Proving the ground-state spin of a seven-site cluster with nine bonds as the repulsion varies

The seven sites have one orbital each, and the nine bonds are 1–2–…–7, 1–6, 2–6 and 2–7. The Hamiltonian is H = −t Σ hᵢⱼ + U Σ nᵢ↑nᵢ↓, where hᵢⱼ = Σσ (c†ᵢσ cⱼσ + h.c.) hops along a bond. Here t = −1, so energies are in units of |t|.

E(S) is the finite model's lowest energy with four electrons and total spin S. Which spin is lowest at each point of 1.5 ≤ U ≤ 4?

Lower bounds are rounded down, intervals where the spin is proved are rounded inwards, and those that contain a crossing outwards. Percentages come from the printed intervals.

The one-electron levels are −2, −1.618, −1.115, 0, 0.618, 1.254 and 2.861, so four free electrons close a shell below a gap of 0.503. Values on a grid prove nothing in between, but each E is a minimum of functions linear in U, and so is concave. It therefore lies above the chord through any two lower bounds, between their points, and below the straight line ⟨H(U)⟩ of any one trial state, whose slope is that state's number of doubly occupied sites. The lower bounds below come from verified Cholesky factorizations (the numbers of multiplets are 196 for S = 0 and 210 for S = 1; 0.2 s in all), and the lines from the lowest state at each point, rounded upwards.

U | E(0) ≥ | line above E(0) | E(1) ≥ | line above E(1) | other spins ≥
1.5 | −6.3429 | −7.0526 + 0.4733U | −6.1987 | −6.6331 + 0.2897U | −4.7330
2.42 | −5.9646 | −6.8221 + 0.3545U | −5.9635 | −6.5061 + 0.2243U | −4.7330
2.5 | −5.9366 | −6.8003 + 0.3456U | −5.9457 | −6.4939 + 0.2194U | −4.7330
4 | −5.5227 | −6.3923 + 0.2175U | −5.6761 | −6.2594 + 0.1459U | −4.7330

The lines above E(1) from U = 2.5 and 4 meet at U ≈ 3.1905, at a height of −5.7939. The nearest rival chord, under E(0), is at −5.7461 there and clears both ends too, so S = 1 on that whole interval. Between U = 2.5 and 2.42, the chord under E(0) minus the line −6.4939 + 0.2194U above E(1) goes from 0.0088 to −0.001648, which gives S = 1 from 2.5 down to 2.433. The points were chosen one at a time, each near the middle of a long stretch that was still open. Using every interval's chords and the lines from its two ends, they decide this much:

point added | proved | share of the range left open
1.5 and 4 | S = 0 on (1.5, 2.04); S = 1 on (3.16, 4) | 45%
2.5 | S = 0 on (1.5, 2.398); S = 1 on (2.453, 4) | 2.2%
2.42 | S = 0 on (1.5, 2.425); S = 1 on (2.431, 4) | 0.24%

The singlet and the triplet cross somewhere in 2.425 ≤ U ≤ 2.431. At U = 2.42 their lines' slopes are 0.3545 and 0.2243, so raising U favours the triplet.